The S–H midpoint density in HSO⁺ from density matrices under an energy cap

HSO⁺ lies in the yz plane, with z pointing from S to O and H on the +y side. It has S–H = 1.40 Å, S–O = 1.46 Å and ∠HSO = 104°. Ĥ is the Coulomb Hamiltonian of 10 electrons (14 more are frozen) in 8 orbitals: 7a′² 8a′² 9a′² 2a″² 10a′² of Hartree–Fock (RHF) in cc-pVDZ, and the 3 virtual combinations closest to the STO-3G space. Its rounded integrals define a finite-basis problem, not the continuum one. Energies are in mEh, with totals counted from E(RHF) = −472.547 Eh. The Fock levels are 7a′ −1249 (60% on S), 8a′ −998 (54% on O), 9a′ −940 (65% on O), 2a″ −864 (54% on O), 10a′ −779 (43% on O), 3a″ −258 (54% on S), 11a′ 36 (51% on H) and 12a′ 135 (60% on S). Percentages are uncertified weights of orbitals on atoms and, below, of vectors in excitations i → a of the RHF determinant (only the largest are listed).

ψ is the lowest of 616 ¹A′ states (in Cs), and A is the S–H midpoint density, the density of all electrons halfway between those nuclei (in a₀⁻³). Operators are projected on these states. Enclose ⟨A⟩ in ψ by semidefinite programs over the 616 elements of the one- and two-electron density matrices, given the electron number N, the spin S and an upper bound U on the energy. Bounds are rounded outwards. Widths are taken from the printed bounds; other table entries, intermediate steps and diagnostics use unrounded values.

The one-electron matrix of A has the rounded eigenvalues 0 (×7), 0.1449, and the frozen electrons add 0.0115. Filling the unrounded ones from either end with 5 pairs gives A₋ = 0.011 ≤ A ≤ A₊ = 0.302. Shell by shell, RHF gives 0.01147 (frozen electrons) + 2×0.05275 (7a′) + 2×0.03172 (8a′) + 2×0.00074 (9a′) + 2×0.02417 (10a′) ≈ 0.2302. Every state has ⟨O†O⟩ ≥ 0 for O ~ aa (D), a†a† (Q) and a†a (G), and ⟨O†O + OO†⟩ ≥ 0 for aaa (T1). For O ~ a†a that keep its spin and spatial symmetry, the eigenstate ψ also obeys 16 Brillouin equations ⟨[Ĥ, O]⟩ = 0 (B) and, being the lowest, stability, ⟨[O†, [Ĥ, O]]⟩ ≥ 0 (St). So ⟨A⟩ lies between the extremes of A over all density matrices that pass these tests and have ⟨Ĥ⟩ ≤ U; no gap is needed. With U = −103.88, from full CI, verified dual solutions give these intervals, whose widths are in units of 0.00277, the distance from RHF's 0.23023 to the uncertified true 0.22746:
conditions | largest block | seconds | energy ≥ | ⟨A⟩ | width
D and occupations ≤ 2 | 24 | 0.79 | −6074 | [0.011, 0.302] | 110
DQ | 24 | 1.1 | −602 | [0.066, 0.302] | 85
DQG | 40 | 3.5 | −117 | [0.205, 0.246] | 15
DQG + B | 40 | 3.2 | −117 | [0.219, 0.231] | 4.3
DQG + T1 | 94 | 12 | −111.8 | [0.210, 0.243] | 12
DQG + T1 + B | 94 | 12 | −111.8 | [0.2223, 0.2298] | 2.7

B removes 71% of the DQG width. It cannot raise the energy bound, since the relaxed set is closed under orbital rotations. T1 takes the distance from that bound to U from 13.12 to 7.92, for which a square-root law predicts a width of 0.041×√(7.92/13.12) ≈ 0.032; it is 0.033. Keeping occupations between 0 and 2, DQG + B gives [0.217, 0.232] without D, [0.195, 0.235] without Q and [0.100, 0.297] without G.

On states of this N and S, with the squares O†O sorted by O's spin, the DQG certificates read, with rounded multipliers, A − 0.205 ⪰ 0.000855(U − Ĥ) + squares, whose mean in ψ includes 51% from singlet G, 20% from triplet G and 16% from singlet Q; and 0.246 − A ⪰ 0.000732(U − Ĥ) + squares, whose mean in ψ includes 46% from singlet G, 27% from singlet Q and 16% from triplet G. DQG's extreme one-electron density matrices (uncertified) differ most in:
element | of A | at the minimum | in ψ | at the maximum
7a′–11a′ | 0.0419 | −0.098 | −0.001 | 0.094
8a′–11a′ | 0.0325 | −0.065 | 0.019 | 0.107
10a′–11a′ | 0.0283 | −0.130 | −0.045 | 0.027
8a′–12a′ | 0.0084 | −0.034 | −0.016 | 0.010
The minimum has |⟨[Ĥ, O]⟩| = 210 for the rotation of 7a′ into 11a′, and a violated doublet T1 condition, led by a(10a′) a(10a′) a(11a′). The maximum has |⟨[Ĥ, O]⟩| = 200 for the rotation of 7a′ into 11a′, and a violated doublet T1 condition, led by a(10a′) a(10a′) a(11a′).

Looser caps give these intervals, beside the extremes over genuine states under the same cap:
cap U | all ¹A′ states (uncertified) | DQG | DQG + B | DQG + B + St
none | – | [0.011, 0.302] | [0.011, 0.302] | [0.078, 0.298]
0 (RHF) | [0.164, 0.277] | [0.154, 0.280] | [0.184, 0.244] | [0.184, 0.244]
−97.8 (CISD) | [0.213, 0.241] | [0.200, 0.250] | [0.216, 0.232] | [0.216, 0.232]
−103.88 (full CI) | [0.2269, 0.2280] | [0.205, 0.246] | [0.219, 0.231] | [0.219, 0.231]

Under the RHF and CISD caps, DQG + B gives a narrower interval than perfect knowledge of which density matrices belong to states would. With no cap, B and St leave 76% of DQG's interval, and B alone 100%. The RHF value, 0.23023, is first excluded by DQG + T1 + B, and that proves that correlation in this space lowers ⟨A⟩ by 0.0004 to 0.0080 a₀⁻³.